The zero-point energy of springs on a graph of five sites and five bonds

Each site has a position x and a momentum p = −i∂/∂x. Enclose the lowest eigenvalue E₀ of
  (a) 2H = Σ pᵢ² + 4x₁² + 4x₂² + 4x₃² + 4x₄² + 4x₅² + (x₁ − x₂)² + (x₂ − x₃)² + (x₂ − x₄)² + (x₂ − x₅)² + (x₄ − x₅)²
  (b) 2H = Σ pᵢ² + 3x₁² + 3x₂² + 3x₃² + 2x₄² + 4x₅² + (x₁ − x₂)² + (x₂ − x₃)² + 4(x₂ − x₄)² + (x₂ − x₅)² + 4(x₄ − x₅)²
  (c) 2H = Σ pᵢ² + 4x₁² + 4x₂² + 4x₃² + 4x₄² + 4x₅² + 3(x₁ − x₂)² + 3(x₂ − x₃)² + (x₂ − x₄)² + (x₂ − x₅)² + (x₄ − x₅)²

Bounds are rounded outwards (lower ones down, upper ones up), and the rounded matrix W has its diagonal lowered where the proof needs it. Percentages come from the rounded numbers as printed.

(a) The potential is xᵀKx/2, with K = [[5, −1, 0, 0, 0], [−1, 8, −1, −1, −1], [0, −1, 5, 0, 0], [0, −1, 0, 6, −1], [0, −1, 0, −1, 6]]. Dropping the springs gives E₀ ≥ 5, and a product of Gaussians gives E₀ ≤ ½Σ√Kᵢᵢ = √2 + √5 + √6 ≤ 6.0998. The exact answer is ½ tr √K, so let W be a rounded, symmetric √K. With A = ∇ + Wx and R = K − W², 2H = A†·A + ΣWᵢᵢ + xᵀRx. If R is diagonally dominant then R ⪰ 0, and ½ tr W is a lower bound. The energy of the state exp(−xᵀWx/2) exceeds that by ¼ tr(RW⁻¹), which is at most (tr R)/(4w) if W ⪰ w > 0.

Take W = [[2.2, −0.2, 0, 0, 0], [−0.2, 2.8, −0.2, −0.2, −0.2], [0, −0.2, 2.2, 0, 0], [0, −0.2, 0, 2.4, −0.2], [0, −0.2, 0, −0.2, 2.4]].
Then R = [[0.12, 0, −0.04, −0.04, −0.04], [0, 0, 0, 0, 0], [−0.04, 0, 0.12, −0.04, −0.04], [−0.04, 0, −0.04, 0.16, −0.08], [−0.04, 0, −0.04, −0.08, 0.16]], whose diagonal dominates by 0, 0, 0, 0, 0. So E₀ ≥ 6. Gershgorin's discs give w = 2, and E₀ ≤ 6 + 0.56/(4·2) = 6.07.

Hence 6 ≤ E₀ ≤ 6.07, a gap of 6.5% of the upper bound on what the springs add (6.07 − 5 = 1.07). Numerically (uncertified) E₀ ≈ 6.0589, so the lower bound has 84% of the slack.

(b) Now K = [[4, −1, 0, 0, 0], [−1, 10, −1, −4, −1], [0, −1, 4, 0, 0], [0, −4, 0, 10, −4], [0, −1, 0, −4, 9]]. Without springs, E₀ ≥ 1 + √2/2 + 3√3/2 ≥ 4.3051, and a product of Gaussians gives E₀ ≤ ½Σ√Kᵢᵢ = 7/2 + √10 ≤ 6.6623.

Take W = [[1.9, −0.2, 0, 0, 0], [−0.2, 2.9, −0.2, −0.7, −0.3], [0, −0.2, 1.9, 0, 0], [0, −0.7, 0, 2.8, −0.7], [0, −0.3, 0, −0.7, 2.7]].
Then R = [[0.35, −0.04, −0.04, −0.14, −0.06], [−0.04, 0.93, −0.04, −0.22, 0.19], [−0.04, −0.04, 0.35, −0.14, −0.06], [−0.14, −0.22, −0.14, 1.18, −0.36], [−0.06, 0.19, −0.06, −0.36, 1.13]], whose diagonal dominates by 0.07, 0.44, 0.07, 0.32, 0.46. So E₀ ≥ 6.1. Gershgorin's discs give w = 1.4, and E₀ ≤ 6.1 + 3.94/(4·1.4) = 381/56 ≤ 6.8036, which does not improve on the earlier upper bound.

Take W = [[1.9, −0.2, 0, −0.05, 0], [−0.2, 3, −0.2, −0.7, −0.25], [0, −0.2, 1.9, −0.05, 0], [−0.05, −0.7, −0.05, 2.9, −0.7], [0, −0.25, 0, −0.7, 2.8]].
Then R = [[0.3475, −0.055, −0.0425, 0.1, −0.085], [−0.055, 0.3675, −0.055, −0.065, −0.04], [−0.0425, −0.055, 0.3475, 0.1, −0.085], [0.1, −0.065, 0.1, 0.605, −0.185], [−0.085, −0.04, −0.085, −0.185, 0.6075]], whose diagonal dominates by 0.065, 0.1525, 0.065, 0.155, 0.2125. So E₀ ≥ 6.25. Gershgorin's discs give w = 1.4, and E₀ ≤ 6.25 + 2.275/(4·1.4) = 213/32 ≤ 6.6563.

Hence 6.25 ≤ E₀ ≤ 6.6563, a gap of 17% of the upper bound on what the springs add (6.6563 − 4.3051 = 2.3512). Numerically E₀ ≈ 6.4747, so the lower bound has 55% of the slack.

(c) Now K = [[7, −3, 0, 0, 0], [−3, 12, −3, −1, −1], [0, −3, 7, 0, 0], [0, −1, 0, 6, −1], [0, −1, 0, −1, 6]]. Without springs, E₀ ≥ 5, and a product of Gaussians gives E₀ ≤ ½Σ√Kᵢᵢ = √3 + √6 + √7 ≤ 6.8273.

Take W = [[2.4, −0.5, 0, 0, 0], [−0.5, 3.3, −0.5, −0.2, −0.2], [0, −0.5, 2.4, 0, 0], [0, −0.2, 0, 2.3, −0.2], [0, −0.2, 0, −0.2, 2.3]].
Then R = [[0.99, −0.15, −0.25, −0.1, −0.1], [−0.15, 0.53, −0.15, 0.08, 0.08], [−0.25, −0.15, 0.99, −0.1, −0.1], [−0.1, 0.08, −0.1, 0.63, −0.12], [−0.1, 0.08, −0.1, −0.12, 0.63]], whose diagonal dominates by 0.39, 0.07, 0.39, 0.23, 0.23. So E₀ ≥ 6.35. Gershgorin's discs give w = 1.9, and E₀ ≤ 6.35 + 3.77/(4·1.9) = 5203/760 ≤ 6.8461, which does not improve on the earlier upper bound.

Take W = [[2.56, −0.5, −0.04, −0.02, −0.02], [−0.5, 3.34, −0.5, −0.18, −0.18], [−0.04, −0.5, 2.56, −0.02, −0.02], [−0.02, −0.18, −0.02, 2.4, −0.22], [−0.02, −0.18, −0.02, −0.22, 2.4]].
Then R = [[0.194, −0.0772, −0.046, 0.004, 0.004], [−0.0772, 0.2796, −0.0772, −0.0264, −0.0264], [−0.046, −0.0772, 0.194, 0.004, 0.004], [0.004, −0.0264, 0.004, 0.1584, 0.0228], [0.004, −0.0264, 0.004, 0.0228, 0.1584]], whose diagonal dominates by 0.0628, 0.0724, 0.0628, 0.1012, 0.1012. So E₀ ≥ 6.63. Gershgorin's discs give w = 1.96, and E₀ ≤ 6.63 + 0.9844/(4·1.96) ≤ 6.7556.

Hence 6.63 ≤ E₀ ≤ 6.7556, a gap of 7.2% of the upper bound on what the springs add (6.7556 − 5 = 1.7556). Numerically E₀ ≈ 6.7189, so the lower bound has 71% of the slack.